Certified bond orders and charges of a C₁₂H₁₂ dianion with one hexagon in the Hubbard model

The neutral parent is C₁₂H₁₂, with the SMILES [CH2]C(=C)C=Cc1ccc([CH2])cc1. Its 12 carbons, numbered in that order, have one π orbital each, and the 12 bonds are 1–2–3, 4–5–…–10, 11–12, 2–4, 6–12 and 9–11. The Hamiltonian is H = −t Σ hᵢⱼ + U Σ nᵢ↑nᵢ↓, where hᵢⱼ = Σσ (c†ᵢσ cⱼσ + h.c.) hops along a bond. Here t = 1 and U = 4, so energies are in units of t.

Consider the lowest state of this finite lattice model with 14 π electrons and total spin S = Sᶻ = 0, or the equal mixture if there are several. We bound its expectation values of 12 local operators X, such as h₄₅, n₁, n₇↑n₇↓ and S₄·S₅. A bond's order is ⟨hᵢⱼ⟩/2.

Bounds are rounded outwards (lower ones down, upper ones up, after a tiny safety margin that can shift even round values). Ratios and percentages come from the printed numbers.

The Hückel levels are ±2.213, ±1.868, ±1.467, ±1, ±0.680 and 0 (twice), so 14 free electrons close a shell below a gap of 0.680. A Lanczos vector of spin 0 over 627,264 determinants shows that the lowest singlet has ⟨H⟩ ≤ −0.7518, against 0.8564 for the best determinant found, a correlation energy of 1.6082. So that singlet's ⟨X⟩ lies between the least and greatest values over all moments that obey its ceiling on ⟨H⟩, make ⟨A†B⟩ a positive semidefinite matrix, and have ⟨A†Z⟩ = 0 for Z = Σnᵢ − 14 and the total Sᶻ and S⁺. They are also invariant under spin rotations and the four permutations of the atoms that preserve H. A and B run over 1, cᵢσ, nᵢ, nᵢ↑nᵢ↓, cᵢ↑cᵢ↓ and the spins Sᵢ and the families below, together with adjoints, spin-rotated images and i ↔ j.

level | added | moments | ⟨H⟩ ≥ | room under the ceiling | room/correlation energy | seconds for all X
1 | nᵢ↓cᵢ↑ on the 12 atoms | 412 | −2.1485 | 1.3967 | 87% | 6.1
2 | Sᶻᵢcⱼ↑ + S⁻ᵢcⱼ↓ on the 12 bonds | 793 | −1.3326 | 0.5808 | 36% | 23
3 | Sᶻᵢcₖ↑ + S⁻ᵢcₖ↓ on the 15 pairs i, k two bonds apart; c†ᵢσ cⱼσ′ and cᵢσ cⱼσ′ on the 12 bonds | 1865 | −1.1848 | 0.4330 | 27% | 130
4 | stationarity conditions, ⟨[H, A†B]⟩ = 0, true of any eigenstate, for A and B of the form cᵢ↑ or nᵢ↓cᵢ↑ | 1960 | −1.1747 | 0.4229 | 26% | 180

Each end of each interval on ⟨X⟩ has its own verified certificate.

X | free electrons | level 1 | level 2 | level 3 | level 4 | symmetry-averaged trial state
h₁₂ | 1.278 | [−0.01, 1.42] | [0.38, 1.38] | [0.458, 1.344] | [0.554, 1.220] | 1.046
h₂₄ | 0.836 | [−0.70, 1.83] | [−0.10, 1.58] | [0.042, 1.495] | [0.186, 1.296] | 0.752
h₄₅ | 1.580 | [−0.59, 1.98] | [0.15, 1.81] | [0.325, 1.746] | [0.405, 1.478] | 1.244
h₅₆ | 0.957 | [−0.68, 1.87] | [−0.06, 1.63] | [0.076, 1.542] | [0.206, 1.351] | 0.807
h₆₇ | 1.108 | [−0.13, 1.41] | [0.30, 1.32] | [0.400, 1.274] | [0.479, 1.175] | 0.913
h₄₅ − h₂₄ | 0.744 | [−1.89, 2.20] | [−1.10, 1.59] | [−0.870, 1.420] | [−0.666, 1.119] | 0.492
n₁ | 1.529 | [0.76, 1.78] | [0.89, 1.63] | [0.929, 1.556] | [0.986, 1.484] | 1.305
n₇ | 1.000 | [0.74, 1.72] | [0.85, 1.51] | [0.892, 1.440] | [1.002, 1.358] | 1.095
n₂↑n₂↓ | 0.250 | [−0.01, 0.86] | [0.02, 0.70] | [0.038, 0.636] | [0.106, 0.478] | 0.328
n₇↑n₇↓ | 0.250 | [0.00, 0.72] | [0.02, 0.53] | [0.045, 0.461] | [0.090, 0.402] | 0.184
S₂·S₄ | −0.065 | [−0.73, 0.73] | [−0.56, 0.18] | [−0.488, 0.142] | [−0.441, 0.132] | −0.093
S₄·S₅ | −0.234 | [−0.75, 0.75] | [−0.69, 0.19] | [−0.653, 0.126] | [−0.592, 0.113] | −0.397

Level 4 proves that atom 7 has a negative π charge. No level proves that bond 4–5 has a higher order than 2–4, that the interaction lowers ⟨n₇↑n₇↓⟩, that the interaction lowers ⟨S₄·S₅⟩ or that atom 1 has a negative π charge, as in the trial state. Subtracting level 4's intervals of h₄₅ and h₂₄ would give [−0.891, 1.292], 1.22 times as wide as bounding the difference itself. Stationarity narrows the intervals by 9% for S₂·S₄ up to 38% for n₂↑n₂↓.

A worse trial state raises the ceiling. At level 3 the interval for h₂₄ then grows like this:

ceiling raised by | room | interval | width/√room
0 | 0.4330 | [0.042, 1.495] | 2.2
0.4 | 0.8330 | [−0.315, 1.693] | 2.2
1 | 1.4330 | [−0.709, 1.869] | 2.2
6 | 6.4330 | [−1.994, 2.001] | 1.6

From the first row to the third, the width goes as the room to the power 0.48, near the ½ expected if the least energy at fixed ⟨X⟩ is quadratic in ⟨X⟩.